Ising model on the two-sublattice bcc lattice, with J₁, J₂, J₂′, J₃ and h

The infinite two-sublattice bcc lattice consists of the integer points (x, y, z) with all three coordinates even (type A) or all odd (type B), with metric R² = x² + y² + z². Each site has a spin σ = ±1, and H = Σ J σᵢσⱼ − Σ h σᵢ, counting each pair once, with couplings labelled by symmetry class.

class | R² | example | pairs per site
1 | 3 | (0,0,0) to (1,1,1), A–B | 4
2 | 4 | (0,0,0) to (2,0,0), A–A | 3/2
2′ | 4 | (−1,1,1) to (1,1,1), B–B | 3/2
3 | 8 | (0,0,0) to (2,2,0), A–A | 3

Bound the ground-state energy per site, E₀, for (J₁, J₂, J₂′, J₃, h) = (20, 12, 18, 8, 11), (10, 9, 5, 2, 4), (4, 3, 2, 2, 9) and (6, 4, 5, 1, 26).

With spatial averages M = ⟨σ⟩ and C = ⟨σᵢσⱼ⟩, the energy per site is E = 4J₁C₁ + (3/2)J₂C₂ + (3/2)J₂′C₂′ + 3J₃C₃ − (1/2)hM_A − (1/2)hM_B. An inequality that holds in every state of a small cluster can be averaged over all the cluster's symmetry images. That makes it a linear constraint on these moments in any configuration, periodic or not. Below, a, b, c, … are the values on a cluster's sites, in order, and brackets give the classes of their pairs. Each step adds a constraint that the last optimum violates, and minimizes E again. The steps were picked from a wider search, with the final certificate known.

For (20, 12, 18, 8, 11), E = −(11/2)M_A − (11/2)M_B + 80C₁ + 18C₂ + 27C₂′ + 24C₃. Term by term, E ≥ −160 at the moments (M_A, M_B, C₁, C₂, C₂′, C₃) = (1, 1, −1, −1, −1, −1).
On the pair a (0,0,0), b (1,1,1) [types AB; in class 1], L₁ = ⟨(1−a)(1−b)⟩ = 1 − M_A − M_B + C₁ ≥ 0. It was −2 at the last optimum; now linear programming gives E ≥ −149 at (1, −1, −1, −1, −1, −1).
On (0,0,0), (2,2,0) [types AA; in class 3], L₂ = ⟨(1−a)(1−b)⟩ = 1 − 2M_A + C₃ ≥ 0. It was −2, but (0, 0, −1, −1, −1, −1) still reaches −149.
On the triangle a (0,0,0), b (−1,1,1), c (1,1,1) [types ABB; ab, ac in class 1; bc in 2′], ⟨(a+b+c)²⟩ = 3 + 4C₁ + 2C₂′ ≥ 1, as the sum is odd, so L₃ = 1 + 2C₁ + C₂′ ≥ 0. It was −2; now E ≥ −95 at (0, 0, −1, −1, 1, −1).
On (0,0,0), (2,0,0), (1,1,1) [types AAB; ac, bc in 1; ab in 2], (a+b+c)² ≥ 1 gives L₄ = 1 + 2C₁ + C₂ ≥ 0. It was −2; now E ≥ −149/2 at (0, 1, 0, −1, −1, −1).
On (−1,1,1), (1,1,1) [types BB; in class 2′], L₅ = ⟨(1−a)(1−b)⟩ = 1 − 2M_B + C₂′ ≥ 0. It was −2; now E ≥ −69 at (0, 0, 0, −1, −1, −1).
On (2,0,0), (0,2,0), (0,0,2) [types AAA; all pairs in class 3], (a+b+c)² ≥ 1 gives L₆ = 1 + 3C₃ ≥ 0. It was −2; now E ≥ −329/6 at (1/3, 0, 0, −1, −1, −1/3).
On (0,0,0), (2,0,0), (0,2,0) [types AAA; ab, ac in 2; bc in 3], (a+b+c)² ≥ 1 gives L₇ = 1 + 2C₂ + C₃ ≥ 0. It was −4/3; now E ≥ −160/3 at (1/3, 1/3, −1/3, −1/3, −1/3, −1/3).
On the regular tetrahedron a (0,0,0), b (2,2,0), c (2,0,2), d (0,2,2) [types AAAA; all pairs in class 3], ⟨(a+b+c+d−1)²⟩ = 5 − 8M_A + 12C₃ ≥ 1, so L₈ = 1 − 2M_A + 3C₃ ≥ 0. It was −2/3; now E ≥ −103/2 at (0, 1/3, −1/3, −1/3, −1/3, −1/3).
On a (1,1,−1), b (0,0,0), c (2,0,0), d (0,2,0), e (1,1,1) [types BAAAB; ab, ac, ad, be, ce, de in 1; bc, bd in 2; ae in 2′; cd in 3], ⟨(a+b+c+d+e)²⟩ = 5 + 12C₁ + 4C₂ + 2C₂′ + 2C₃ ≥ 1, so L₉ = 2 + 6C₁ + 2C₂ + C₂′ + C₃ ≥ 0. It was −4/3; now E ≥ −41 at (0, 0, 0, −1/3, −1, −1/3).
The certificate is E + 41 = 13L₃ + (11/4)L₅ + (9/4)L₆ + (11/4)L₈ + 9L₉ + (9/4)(1 + C₂′), in which no term is negative. From above, a search of periodic cells suggests σ = −1 only at (0,0,0), (0,2,0), (1,1,1), (1,3,3), with periods (2,0,2), (2,0,−2), (0,4,0) (8-site cell). Per cell 16 of 32, 8 of 12, 12 of 12 and 16 of 24 pairs are antiparallel, which matches the optimum, so E₀ = −41.
Relative to the ordering energy (a uniformly random configuration’s energy minus this one’s), 41, the gap went 290%, 263%, 263%, 132%, 82%, 68%, 34%, 30%, 26%, 0, and dropping one constraint reopens it to 28% (L₃), 13% (L₅), 11% (L₆), 4.5% (L₈) or 26% (L₉). For general couplings the multipliers are (8J₁ − 9J₂)/4 on L₃, h/4 on L₅, (4J₃ − J₂ − h)/4 on L₆, h/4 on L₈, 3J₂/4 on L₉ and (6J₂ + 6J₂′ − 8J₁ − h)/4 on (1 + C₂′). Varying h alone, the proof holds for 0 ≤ h ≤ 20.

For (10, 9, 5, 2, 4), E = −2M_A − 2M_B + 40C₁ + (27/2)C₂ + (15/2)C₂′ + 6C₃. With L₁ to L₉, E ≥ −17 at (1, 0, 0, −1, −1, 1).
On the tetrahedron a (0,0,0), b (2,0,0), c (1,−1,1), d (1,1,1) [types AABB; ac, ad, bc, bd in 1; ab in 2; cd in 2′], ⟨(a+b+c+d−1)²⟩ = 5 − 4M_A − 4M_B + 8C₁ + 2C₂ + 2C₂′ ≥ 1, so L₁₀ = 2 − 2M_A − 2M_B + 4C₁ + C₂ + C₂′ ≥ 0. It was −2; now E ≥ −15 at (1, −1, 0, −1, −1, 1).
The certificate is E + 15 = 6L₉ + L₁₀ + (1/2)(1 + C₂) + (1/2)(1 + C₂′). Take σ = −1 only where x + y + z ≡ 0, 1 mod 4 (4-site cell). Per cell 8 of 16, 6 of 6, 6 of 6 and 0 of 12 pairs are antiparallel, and the moments are (0, 0, 0, −1, −1, 1), so E₀ = −15.
Relative to the ordering energy, 15, the gap went 13%, 0, and dropping one constraint reopens it to 49% (L₉) or 13% (L₁₀). The simpler choice of σ = −1 on type A and σ = +1 on type B has moments (−1, 1, −1, 1, 1, 1), so the certificate's nonzero terms are 1 + C₂ = 2 and 1 + C₂′ = 2, and it lies (1/2)·2 + (1/2)·2 = 2 above the lower bound.

For (4, 3, 2, 2, 9), E = −(9/2)M_A − (9/2)M_B + 16C₁ + (9/2)C₂ + 3C₂′ + 6C₃. With L₁ to L₁₀, E ≥ −53/6 at (0, 2/3, −1/3, −1/3, 1, −1/3).
On the centred tetrahedron a (0,0,0), b (2,2,0), c (1,1,1), d (2,0,2), e (0,2,2) [types AABAA; ac, bc, cd, ce in 1; ab, ad, ae, bd, be, de in 3], ⟨(a+b+c+d+e)²⟩ = 5 + 8C₁ + 12C₃ ≥ 1, so L₁₁ = 1 + 2C₁ + 3C₃ ≥ 0. It was −2/3; now E ≥ −301/38 at (2/19, 6/19, −2/19, −7/19, −7/19, −5/19).
On the octahedron a (1,1,−1), b (0,0,0), c (2,0,0), d (0,2,0), e (2,2,0), f (1,1,1) [types BAAAAB; ab, ac, ad, ae, bf, cf, df, ef in 1; bc, bd, ce, de in 2; af in 2′; be, cd in 3], ⟨(2a+b+c+d+e+2f−1)²⟩ = 13 − 8M_A − 8M_B + 32C₁ + 8C₂ + 8C₂′ + 4C₃ ≥ 1, so L₁₂ = 3 − 2M_A − 2M_B + 8C₁ + 2C₂ + 2C₂′ + C₃ ≥ 0. It was −8/19; now E ≥ −109/14 at (2/7, 2/7, −2/7, −3/7, 5/7, −1/7).
On the sites of L₁₂, ⟨(2a+b+c+d+e+f−2)²⟩ = 13 − 16M_A − 12M_B + 24C₁ + 8C₂ + 4C₂′ + 4C₃ ≥ 1, so L₁₃ = 3 − 4M_A − 3M_B + 6C₁ + 2C₂ + C₂′ + C₃ ≥ 0. It was −1; now E ≥ −37/5 at (−1/5, 3/5, −1/5, −2/5, 1/5, −1/5).
On the square a (0,0,0), b (2,0,0), c (0,2,0), d (2,2,0) [types AAAA; ab, ac, bd, cd in 2; ad, bc in 3], ⟨(a+b+c+d+1)²⟩ = 5 + 8M_A + 8C₂ + 4C₃ ≥ 1, so L₁₄ = 1 + 2M_A + 2C₂ + C₃ ≥ 0. It was −2/5; now E ≥ −29/4 at (0, 2/5, −1/10, −11/30, −1/5, −4/15).
The certificate is E + 29/4 = (5/4)L₁₁ + (9/8)L₁₂ + (3/4)L₁₃ + (3/8)L₁₄. Take σ = −1 only at (0,0,0), (0,2,0), (0,0,2), with periods (2,2,2), (2,−2,2), (−2,2,2) (8-site cell). Per cell 24 of 32, 6 of 12, 0 of 12 and 12 of 24 pairs are antiparallel, and the moments are (−1/2, 1, −1/2, 0, 1, 0), so E₀ = −29/4.
Relative to the ordering energy, 29/4, the gap went 22%, 9.3%, 7.4%, 2.1%, 0, and dropping one constraint reopens it to 17% (L₁₁), 4.4% (L₁₂), 7.4% (L₁₃) or 2.1% (L₁₄). The simpler choice of σ = −1 only at (0,0,0), with periods (2,0,0), (0,2,2), (0,2,−2) (4-site cell) has moments (0, 1, 0, −1/3, 1, −1/3), so the certificate's nonzero term is L₁₂ = 2, and it lies (9/8)·2 = 9/4 above the lower bound.

For (6, 4, 5, 1, 26), E = −13M_A − 13M_B + 24C₁ + 6C₂ + (15/2)C₂′ + 3C₃. With L₁ to L₁₄, E ≥ −14 at (1/2, 0, 0, 0, −1, 0).
The certificate is E + 14 = (5/4)L₂ + (3/2)L₅ + (1/4)L₈ + 4L₁₀ + L₁₂. Take σ = −1 only at (0,0,0), (1,1,1), (3,3,1), (2,2,2), (3,1,3), (1,3,3), with periods (4,0,0), (0,4,0), (0,0,4) (16-site cell). Per cell 32 of 64, 12 of 24, 24 of 24 and 24 of 48 pairs are antiparallel, which matches the optimum, so E₀ = −14.
Relative to the ordering energy, 14, dropping one constraint reopens the gap to 11% (L₅), 0.71% (L₈) or 3.6% (L₁₀). Dropping just L₂ or L₁₂ costs nothing. For general couplings the multipliers are (30J₂ + 24J₂′ − 32J₁ − 12J₃ − h)/8 on L₂, 2J₁ − 3J₂ on L₃, (3J₂ + 3J₂′ − 4J₁)/2 on L₅, (16J₁ − 18J₂ − 12J₂′ + 12J₃ + h)/8 on L₈, (8J₁ − 9J₂ − 6J₂′ + h)/2 on L₁₀ and (12J₂ + 6J₂′ − 8J₁ − h)/4 on L₁₂. Varying h alone, the proof holds for 24 ≤ h ≤ 30.

The searches whose results were kept took 0.8 s.